Ground-state conditions on ⟨ZZ⟩ for the mixed-field Ising antiferromagnet on the anisotropic honeycomb lattice, J = (0.2, 1), g = 1.2, h = 1.2

Spins 1/2 with Pauli matrices X, Y, Z sit on the infinite anisotropic honeycomb lattice. Its 2D cell has two sites (A1, A2), and A2(−1,0) is A2 shifted by (−1,0) cells. Each cell's three bonds form two symmetry classes:
class 1, J₁ = 0.2: A1–A2, A1–A2(−1,0) (making chains)
class 2, J₂ = 1: A1–A2(0,−1) (making dimers)
H = Σ J ZᵢZⱼ − h Σ Xᵢ − g Σ Zᵢ counts each bond once, with g = 1.2 and h = 1.2. Bound z₁, the mean of ⟨ZZ⟩ over the class-1 bonds, from both sides, for every periodic state that has the least energy per site, e.

Bounds and ranges are rounded outwards (lower ends down, upper ends up). Widths and percentages come from the printed numbers.

Let z₁, z₂ be the means of ⟨ZZ⟩ over each class, x that of ⟨X⟩ over the sites and m that of ⟨Z⟩ over the sites. Then e = 0.2 z₁ + 0.5 z₂ − 1.2 x − 1.2 m. A ground state is stationary, ⟨[H, O]⟩ = 0 for any local O. It is also stable, ⟨P†[H, P]⟩ ≥ 0, as no local operator P can lower its energy (Bratteli–Kishimoto–Robinson). Both conditions are linear in the state, so they survive averaging over symmetries.

Call A1 site 0 and its neighbours A2, A2(−1,0), A2(0,−1) sites 1 to 3. Then
  [H, Z₀]/2i = 1.2 Y₀
  [H, Y₀]/2i = 1.2 X₀ − 1.2 Z₀ − 0.2 X₀Z₁ − 0.2 X₀Z₂ − X₀Z₃
For P = aZ₀ + ibY₀, stability reads a²(1.2 x) + 2ab(1.2) + b²(1.2 m + 1.2 x − 0.4 z₁ − z₂) ≥ 0 for all real a and b. In particular a = ±b gives 2.4 x + 1.2 m − 0.4 z₁ − z₂ + 2.4 ≥ 0 and 2.4 x + 1.2 m − 0.4 z₁ − z₂ − 2.4 ≥ 0.
Stationarity of Y₀Z₁, with equivalent strings merged, is
  −0.2 x + 1.2 ⟨X₀Z₁⟩ + 1.2 ⟨Y₀Y₁⟩ − 1.2 z₁ − 0.2 ⟨X₀Z₁Z₂⟩ − ⟨X₀Z₁Z₃⟩ = 0.

Any state bounds e from above. These repeat a unit along the given cell vectors, perhaps with commuting or disjoint gates on top, so that interval arithmetic can evaluate them on the infinite lattice.
optimized unit | repeated by | e ≤
two unentangled spins | (1,0) (0,1) | −1.4700
two spins with 3 commuting gates exp(−iθSᶻSᶻ), one a bond, in local axes | (1,0) (0,1) | −1.5294
one 12-site cluster | (2,1) (2,−2) | −1.5283
one 12-site cluster joined by three 4-site gates | (2,1) (2,−2) | −1.5306

The matrix ⟨P†Q⟩ over any list of operators is positive semidefinite in every state. A ground state averaged over symmetries keeps its energy, so entries can be equated under translations and 4 point operations, and many vanish or coincide by spin symmetries and time reversal. Optimizing over the remaining entries, or moments, is a semidefinite program, whose dual certificate is verified in interval arithmetic. The list is centred on A1, with 1 included, and reach is the sum of an operator's sites' distances from the centre, in bonds. This positivity uses X, Y, Z to reach 3 (57); H's own bond strings to reach 3 (9); other Pauli strings on bonds to reach 1 (24); products of spins two steps apart to reach 2 (81). Stability uses X, Y, Z to reach 2 (30); bond strings to reach 1 (27). The equations come from those short products O of two listed operators whose commutator needs no new moment. Each row minimizes and maximizes z₁, and also e where no trial energy is assumed.
row | constraints | moments | equations | z₁ | width, of the possible 2 | e | seconds for z₁
1 | positivity, and e at most the unentangled state's | 1090 | 0 | −0.220 to 0.347 | 28% | ≥ −1.5309 | 2
2 | positivity, and e at most the best trial state's | 1090 | 0 | 0.064 to 0.102 | 1.9% | ≥ −1.5309 | 3
3 | positivity and stationarity, with no trial state | 1090 | 49 | −0.735 to 0.801 | 77% | −1.5309 to 2.1728 | 2
4 | row 3, and stability for P on one site | 1090 | 49 | −0.012 to 0.123 | 6.8% | −1.5309 to −1.4732 | 3
5 | row 3, and stability for sums of one-site operators | 1123 | 63 | 0.078 to 0.088 | 0.50% | −1.5309 to −1.5281 | 3
6 | row 5, with bond strings in those sums | 1326 | 137 | 0.083 to 0.085 | 0.10% | −1.5309 to −1.5307 | 5
7 | row 6 without stationarity | 1326 | 0 | 0.080 to 0.087 | 0.35% | −1.5309 to −1.5307 | 5
8 | row 6, and e at most the best trial state's | 1326 | 137 | 0.083 to 0.085 | 0.10% | ≥ −1.5309 | 4
9 | row 8 with longer lists | 3235 | 359 | 0.083 to 0.085 | 0.10% | ≥ −1.5309 | 50

Row 9 takes H's own bond strings to reach 5 (21); other Pauli strings on bonds to reach 3 (72); three-spin products to reach 2 (81) for positivity and X, Y, Z to reach 3 (57) for stability. The trial energy alone (row 2) leaves a window of 0.038, stability and stationarity alone (row 6) leave 0.002, and together (row 8) they leave 0.002.

The rows' certificates aren't printed. Row 1 gives the best lower bound on e, and row 6 the best upper one. So −1.5309 ≤ e ≤ −1.5307. Diagonalizing 16 sites with periods (3,−1) (1,−3) gives an uncertified −1.5309.
The result is 0.083 ≤ z₁ ≤ 0.085, from row 6. The unentangled state has 0.192, which is ruled out, and the best trial state has 0.086, which is ruled out. Row 8 also bounds other symmetry-averaged means:
mean | proved range
z₂ | −0.075 to −0.074
x | 0.879 to 0.880
m | 0.378 to 0.380
ZZ on A1–A1(1,0) (2 steps apart) | 0.149 to 0.154
ZZ on A1–A1(0,1) (2 steps apart) | 0.165 to 0.168
ZZ on A1–A2(1,−1) (3 steps apart) | 0.135 to 0.142

At other fields, row 6 needs no trial state to give:
h | z₁ | e | width of e's range, relative to its lower end
0.45 | −0.099 to 0.067 | −0.9059 to −0.9003 | 0.62%
0.7 | 0.070 to 0.090 | −1.1041 to −1.1032 | 0.082%
0.95 | 0.085 to 0.091 | −1.3139 to −1.3136 | 0.023%
1.45 | 0.075 to 0.077 | −1.7533 to −1.7531 | 0.011%
1.7 | 0.067 to 0.069 | −1.9797 to −1.9796 | 0.0051%
2.2 | 0.053 to 0.054 | −2.4419 to −2.4417 | 0.0082%